Nucleation of superconductivity at a surface in a reversing magnetic field

The linearized Ginzburg–Landau operator H = −∂²/∂x² + (−i∂/∂y − A(x))² + V(x) acts in the continuum half-plane, with ∂ψ/∂x = 0 at x = 0. The field B = A′ is 0 for 0 < x < 0.5, −1 for 0.5 < x < 1 and 1 for x > 1, and A(0) = 0. V is −0.5 for 0 < x < 0.5 and −0.5 for 0.5 < x < 1, and otherwise 0. Enclose E, the bottom of the spectrum.

Bounds are rounded outwards (lower ones down, upper ones up), and the least values of G and the parabolas' minima are rounded down. Gaps come from the printed numbers.

Here A = 0, −x + 0.5 and x − 1.5 in turn. For ψ = e^(iky)f(x), the potential for f is (A − k)² + V, with lowest level E(k).

From above, take f = 15 − 2x − x² on 0 < x < 3, and 0 elsewhere.
x | ∫f² | ∫f′² | ∫Af² | ∫A²f²
0 to 0.5 | 49913/480 | 19/6 | 0 | 0
0.5 to 1 | 40103/480 | 37/6 | −38297/1920 | 87221/13440
1 to 3 | 1696/15 | 224/3 | 16/3 | 1976/105
The best k is ⟨A⟩ ≈ −0.0486, with energy 0.2794 + 0.0842 − 0.0024 − 0.3119 (the last from V), so E ≤ 0.050.

At k = −0.1, for any continuous F, expanding ∫(f′ + Ff)² ≥ 0 bounds E(k) by the least of G = F′ − F² + (A + 0.1)² + V.
x | F | G | least
0 to 0.25 | 0.44x | −0.05 − 0.1936x² | −0.063
0.25 to 0.5 | −0.01 + 0.48x | −0.0101 + 0.0096x − 0.2304x² | −0.063
0.5 to 0.75 | −0.05 + 0.56x | 0.4175 − 1.144x + 0.6864x² | −0.055
0.75 to 1 | −0.05 + 0.56x | 0.4175 − 1.144x + 0.6864x² | −0.060
1 to 1.25 | 0.27 + 0.24x | 2.1271 − 2.9296x + 0.9424x² | −0.063
1.25 to 1.5 | 0.12 + 0.36x | 2.3056 − 2.8864x + 0.8704x² | −0.066
1.5 to 1.75 | 0.06 + 0.4x | 2.3564 − 2.848x + 0.84x² | −0.058
1.75 to 2 | 0.06 + 0.4x | 2.3564 − 2.848x + 0.84x² | −0.056
above 2 | −0.74 + 0.8x | 2.2124 − 1.616x + 0.36x² | 0.398
The boundary term has the right sign, as F(0) = 0 ≥ 0, so E(−0.1) ≥ −0.066, against an uncertified estimate of −0.010.

Outside −3 ≤ k ≤ 2.5, |A − k| ≥ 2.5 for 0 ≤ x ≤ 1. Any zero of A − k then has 2.5 magnetic lengths of uniform field on each side. Cut out with Neumann ends, that oscillator starts above 0.98|B|, and the potential is higher everywhere else, so E(k) ≥ 0.98. In between, E(k) − k² is a minimum of functions linear in k, so it's concave and lies above its chords. Fine step potentials bound E(k) at each node:
k | E(k) ≥ | parabola below E back to the last node (rounded) | its minimum
−3 | 8.320 | – | –
−0.6 | 0.258 | k² + 0.2408k + 0.0425 | 0.258 at −0.6
−0.1 | −0.010 | k² + 0.1640k − 0.0036 | −0.010 at −0.1
0 | −0.008 | k² + 0.1200k − 0.0080 | −0.012 at −0.06
0.2 | 0.052 | k² + 0.1000k − 0.0080 | −0.008 at 0
1 | 0.796 | k² − 0.2700k + 0.0660 | 0.052 at 0.2
2.5 | 0.999 | k² − 3.3647k + 3.1607 | 0.330 at 1.68
The weakest stretch, −0.1 to 0, gives E ≥ −0.012.

Finite elements at k = −0.065 give E ≤ −0.010892. Adding nodes where the bound is weakest, with each E(k) bounded to five places:
nodes | weakest k | lower | gap/max abs(B) | seconds
2 | 0.42 | −3.4 | 3.4 | 0.5
4 | −0.11 | −0.0196 | 0.0087 | 0.9
7 | −0.06 | −0.01110 | 2.1e-4 | 1
8 | −0.07 | −0.010930 | 3.8e-5 | 1
With 8 nodes, the parabolas stay above the unrounded upper bound outside [−0.1, −0.06], so any minimizing k lies there.

At k = −0.065, ⟨x⟩ ≈ 0.79, ⟨(A − k)²⟩ ≈ 0.0751 and E″ ≈ 1.8, and the regions hold 0.3872, 0.3010 and 0.3118 of the state (uncertified). The band dips at least 1.010 below the bulk Landau level 1.